Entropy of the five-colouring problem on the ruby lattice

The infinite ruby lattice has sites A to F in each cell (x,y). The bonds are A–B, A–C, A–D(−1,0), A–E(0,−1), B–C, B–D, B–F(0,−1), C–E, C–F(−1,0), D–E, D–F, E–F and their translates, where a bare letter means cell 0. Each site has one of the colours a, b, c, d, e, and δᵢⱼ is 1 for equal colours and 0 otherwise. The Boltzmann weight has a factor (1 − δᵢⱼ) for each bond. Z sums these weights on a box of N sites with free boundaries. Bound p = lim (ln Z)/N, the entropy per site.

Bounds are rounded outwards (lower ones down, upper ones up). Gaps and percentages come from the printed numbers.

Give the states a, b, c, d, e independent probabilities (0, 0, 1/2, 0, 1/2) on A and F; (1/2, 1/2, 0, 0, 0) on B and E; (0, 0, 0, 1, 0) on C and D, which breaks no exclusion. No state has an entropy above p, so p ≥ 0.4620.

Order the sites by y, then x, then letter, and write the weight as a product of one factor W per site, which depends on that site and on a few earlier ones, its shield. Summing over the last site turns its W into a number R(shield), and so on backwards, so each site multiplies Z by between min R and max R. Moving a positive factor from some sites in one W to their translates in another leaves p unchanged, and can make R more even. Each site is numbered 0, and its shield 1, 2, … is the first k of its list, but always includes those before the semicolon, with which it interacts.
A: D(−1,0), E(0,−1); F(−1,0), F(0,−1), E(1,−1), F(1,−1), E(2,−1)
B: A, F(0,−1); F(−1,0), E(1,−1), F(1,−1), E(2,−1), E(−1,0)
C: B, A, F(−1,0); E(1,−1), F(1,−1), E(−1,0), E(2,−1)
D: B; C, E(1,−1), F(1,−1), E(2,−1), F(−1,0), F(2,−1)
E: D, C; F(1,−1), E(1,−1), F(−1,0), E(−1,0), E(2,−1)
F: E, D; F(1,−1), E(1,−1), E(2,−1), F(−1,0), F(2,−1)
Shield states are listed up to permuting the colours. States that break an exclusion within the shield cannot occur, and are left out.

With nothing moved, only the sites that interact with site 0 matter.
A: W = (1 − δ₀₁)(1 − δ₀₂), so R(aa) = 4, R(ab) = 3.
B: W = (1 − δ₀₁)(1 − δ₀₂), so R(aa) = 4, R(ab) = 3.
C: With the exclusion already obeyed on 1–2, W = (1 − δ₀₁)(1 − δ₀₂)(1 − δ₀₃), so R(aba) = R(abb) = 3, R(abc) = 2.
D: W = (1 − δ₀₁), and R = 4 always.
E: W = (1 − δ₀₁)(1 − δ₀₂), so R(aa) = 4, R(ab) = 3.
F: With the exclusion already obeyed on 1–2, W = (1 − δ₀₁)(1 − δ₀₂), and R = 3 always.
Hence 3 × 3 × 2 × 4 × 3 × 3 ≤ e^(6p) ≤ 4 × 4 × 3 × 4 × 4 × 3, and 1.078 ≤ p ≤ 1.291.

At k = 2, move factors from 1,2 of E to 0,2 of D.
A: W = (1 − δ₀₁)(1 − δ₀₂), so R(aa) = 4, R(ab) = 3.
B: W = (1 − δ₀₁)(1 − δ₀₂), so R(aa) = 4, R(ab) = 3.
C: With the exclusion already obeyed on 1–2, W = (1 − δ₀₁)(1 − δ₀₂)(1 − δ₀₃), so R(aba) = R(abb) = 3, R(abc) = 2.
D: With the exclusion already obeyed on 1–2, W = (1 − δ₀₁) · (4/3)^δ₀₂, and R = 4/3 + 3 = 13/3 always.
E: W = (1 − δ₀₁)(1 − δ₀₂) · (3/4)^δ₁₂, and R = 4×3/4 = 3 always.
F: With the exclusion already obeyed on 1–2, W = (1 − δ₀₁)(1 − δ₀₂), and R = 3 always.
Hence 3 × 3 × 2 × 13/3 × 3 × 3 ≤ e^(6p) ≤ 4 × 4 × 3 × 13/3 × 3 × 3, and 1.092 ≤ p ≤ 1.256.

At k = 3, move factors from 1,2 of A to 0,3 of D; 1,3 of B to 0,3 of A; 2,3 of C to 0,3 of A; 1,3 of C to 0,3 of B and 1,2 of E to 0,2 of D.
A: With the exclusion already obeyed on 1–3, W = (1 − δ₀₁)(1 − δ₀₂) · (3/4)^δ₁₂ · (6/7)^δ₀₃ · (3/2)^δ₀₃, so R(aab) = 27/28 + 3×3/4 = 45/14, R(abb) = 3, R(abc) = 9/7 + 2 = 23/7.
B: W = (1 − δ₀₁)(1 − δ₀₂) · (7/6)^δ₁₃ · (3/2)^δ₀₃, so R(aaa) = 4×7/6 = 14/3, R(aab) = 3/2 + 3 = 9/2, R(aba) = R(abc) = 3×7/6 = 7/2, R(abb) = 3.
C: With the exclusion already obeyed on 1–2, W = (1 − δ₀₁)(1 − δ₀₂)(1 − δ₀₃) · (2/3)^(δ₁₃ + δ₂₃), and R = 3×2/3 = 2 always.
D: With the exclusion already obeyed on 1–2, W = (1 − δ₀₁) · (4/3)^(δ₀₂ + δ₀₃), so R(aba) = 4/3 + 3 = 13/3, R(abb) = 16/9 + 3 = 43/9, R(abc) = 2×4/3 + 2 = 14/3.
E: W = (1 − δ₀₁)(1 − δ₀₂) · (3/4)^δ₁₂, and R = 4×3/4 = 3 always.
F: With the exclusion already obeyed on 1–2, W = (1 − δ₀₁)(1 − δ₀₂), and R = 3 always.
Hence 3 × 3 × 2 × 13/3 × 3 × 3 ≤ e^(6p) ≤ 23/7 × 14/3 × 2 × 43/9 × 3 × 3, and 1.092 ≤ p ≤ 1.198.

Next, arbitrary moved factors are optimized for each side separately, the lower one by a local search. The upper bound is then the Markov entropy decomposition, which replaces the entropy per site by that of a site given its shield. Gaps are relative to Δ ≈ 1.15, the midpoint of the best bounds.
k | shield states | p ≥ | p ≤ | gap/Δ | time
1 | 11 | 1.078 | 1.291 | 19% | 0.3 s
2 | 11 | 1.092 | 1.256 | 14% | 0.3 s
3 | 22 | 1.111 | 1.192 | 7.0% | 0.5 s
4 | 56 | 1.1458 | 1.1540 | 0.71% | 1 s
5 | 172 | 1.1479 | 1.1506 | 0.23% | 13 s
6 | 607 | 1.1491 | 1.1503 | 0.10% | 0.6 s
7 | 2,367 | 1.14935 | 1.14977 | 0.037% | 4 s

The Bethe approximation, 1.1632, lies 1.2% of Δ above the best upper bound. At k = 5, the upper bound is 1.291 with nothing moved, no better with one-site factors, 1.1555 with pairs, 1.1512 with triples and 1.1506 with four-site factors, as with all factors.